Closed walks for free fermions on an infinite decorated chain of three sites per cell

Each site has one fermion mode, and the number of particles is free. H is the sum of h over all shifts of the site numbers by multiples of 3. Enclose the ground-state energy per cell, e₀, for
  (a) h = (−c₁†c₂ − c₁†c₃ − c₁†c₄ + c₂†c₄ − c₃†c₄ − c₃†c₅ + h.c.)
  (b) h = (−2c₁†c₂ − c₁†c₃ − 2c₁†c₄ − 2c₂†c₄ − c₃†c₄ − c₃†c₅ + h.c.) + 2c₁†c₁ + 2c₂†c₂ + 2c₃†c₃
  (c) h = (−c₁†c₂ − c₁†c₃ − c₁†c₄ − c₂†c₄ − c₃†c₄ − c₃†c₅ + h.c.) + 2c₁†c₁

Bounds, including intermediate ones, are rounded outwards (lower ones down, upper ones up). Percentages come from the rounded numbers as printed.

(a) Let T be the one-particle matrix, with traces per cell. Filling its negative levels gives e₀ = (tr T − S)/2, with S = tr |T|. S is bounded through the traces of powers of T, which are sums over closed walks. Here tr T = 0. Applied to each site's unit vector, T, T² and T³ give the nonzero amplitudes (with × marking repeats)
  site 1: {−1 ×5, 1}, {−1, 1 ×5, 2 ×2, 6}, {−11 ×2, −8 ×2, −6, −2 ×3, −1 ×5, 1 ×3, 6}
  site 2: {−1 ×2, 1}, {−1 ×4, 1 ×2, 2, 3}, {−8, −5, −2 ×3, −1 ×2, 1 ×2, 2 ×2, 6}
  site 3: {−1 ×3}, {−1, 1 ×5, 2, 3}, {−8, −6, −5, −4, −2 ×3, −1 ×3, 1}
Their squared norms add up to tr T² = 6 + 3 + 3 = 12, tr T⁴ = 50 + 19 + 19 = 88 and tr T⁶ = 462 + 149 + 157 = 768. By Hölder's inequality, √((tr T²)³/tr T⁴) ≤ S ≤ √(n tr T²) for n sites. That is √(12³/88) ≤ S ≤ √(3·12), or 4.4312 ≤ S ≤ 6.

By the rows' sums of absolute values, every level has a size x between 0 and 6. Sum over the levels a polynomial that is nonnegative there, and whose only odd power is x:
  (x − 2)²(6 − x)(x + 10) = −x⁴ + 72x² − 256x + 240, so S ≤ (−88 + 72·12 + 240·3)/256 = 187/32 ≤ 5.8438
  (x² − 4x + 3)²(x² + 8x + 19) = x⁶ − 23x⁴ + 235x² − 384x + 171, so S ≤ (768 − 23·88 + 235·12 + 171·3)/384 = 2077/384 ≤ 5.4089
Finally, e₀ = −S/2.

Hence −2.7045 ≤ e₀ ≤ −2.2156, a gap of 22% of the upper bound's depth below the spectrum's mean (at 0). A grid of wavevectors gives −2.585 (uncertified).

(b) Here tr T = 6. Applied to each site's unit vector, T, T² and T³ give the nonzero amplitudes
  site 1: {−2 ×4, −1 ×2, 2}, {−4, −3 ×3, −2, 2, 4 ×4, 5, 22}, {−62 ×2, −50, −44, −28, −16, −10, −8 ×4, −4, 2 ×2, 3, 6, 10, 11, 72}
  site 2: {−2 ×2, −1, 2}, {−4, −3, −2, 2, 4 ×4, 5, 13}, {−50, −44, −19, −10 ×3, −9, −8, −4, 4 ×3, 6, 10, 11, 42}
  site 3: {−1 ×3, 2}, {−2 ×2, 1 ×2, 2 ×2, 4 ×2, 7}, {−28, −19, −16, −9, −8, −4 ×4, −2 ×2, 3, 4, 11 ×2, 18}
So tr T² = 22 + 13 + 7 = 42, tr T⁴ = 624 + 291 + 99 = 1014 and tr T⁶ = 18994 + 7327 + 2209 = 28530. By Hölder's inequality, √(42³/1014) ≤ S ≤ √(3·42), or 8.5478 ≤ S ≤ 11.2250.

Now x ≤ 12:
  (2x − 7)²(12 − x)(x + 19) = −4x⁴ + 1059x² − 6727x + 11172, so S ≤ (−4·1014 + 1059·42 + 11172·3)/6727 ≤ 10.9913
  (x² − 8x + 13)²(x² + 16x + 77) = x⁶ − 89x⁴ + 3771x² − 13312x + 13013, so S ≤ (28530 − 89·1014 + 3771·42 + 13013·3)/13312 ≤ 10.1942
Finally, e₀ = (6 − S)/2.

Hence −2.0971 ≤ e₀ ≤ −1.2739, a gap of 19% of the upper bound's depth below the spectrum's mean (at 3). A grid of wavevectors gives −1.955.

(c) Here tr T = 2. Applied to each site's unit vector, T, T² and T³ give the nonzero amplitudes
  site 1: {−1 ×6, 2}, {−2 ×2, −1 ×2, 1 ×4, 2 ×2, 10}, {−17 ×2, −10 ×2, −8 ×2, −2 ×2, −1 ×4, 1 ×4, 2 ×2, 26}
  site 2 (and 3, in another order): {−1 ×3}, {−1, 1 ×5, 2 ×2, 3}, {−10, −8, −5, −3, −2 ×5, −1 ×2, 1, 2}
So tr T² = 10 + 2·3 = 16, tr T⁴ = 122 + 2·23 = 168 and tr T⁶ = 1606 + 2·225 = 2056. By Hölder's inequality, √(16³/168) ≤ S ≤ √(3·16), or 4.9377 ≤ S ≤ 6.9283.

Now x ≤ 8:
  (x − 2)²(8 − x)(x + 12) = −x⁴ + 108x² − 400x + 384, so S ≤ (−168 + 108·16 + 384·3)/400 = 6.78
  (x² − 5x + 5)²(x² + 10x + 30) = x⁶ − 35x⁴ + 575x² − 1250x + 750, so S ≤ (2056 − 35·168 + 575·16 + 750·3)/1250 = 6.1008
  x(x − 3)²(8 − x)(7x² + 98x + 363) = −7x⁶ + 610x⁴ − 13635x² + 26136x, so S ≥ (7·2056 − 610·168 + 13635·16)/26136 ≥ 4.9767
Finally, e₀ = (2 − S)/2.

Hence −2.0504 ≤ e₀ ≤ −1.4883, a gap of 23% of the upper bound's depth below the spectrum's mean (at 1). A grid of wavevectors gives −1.938.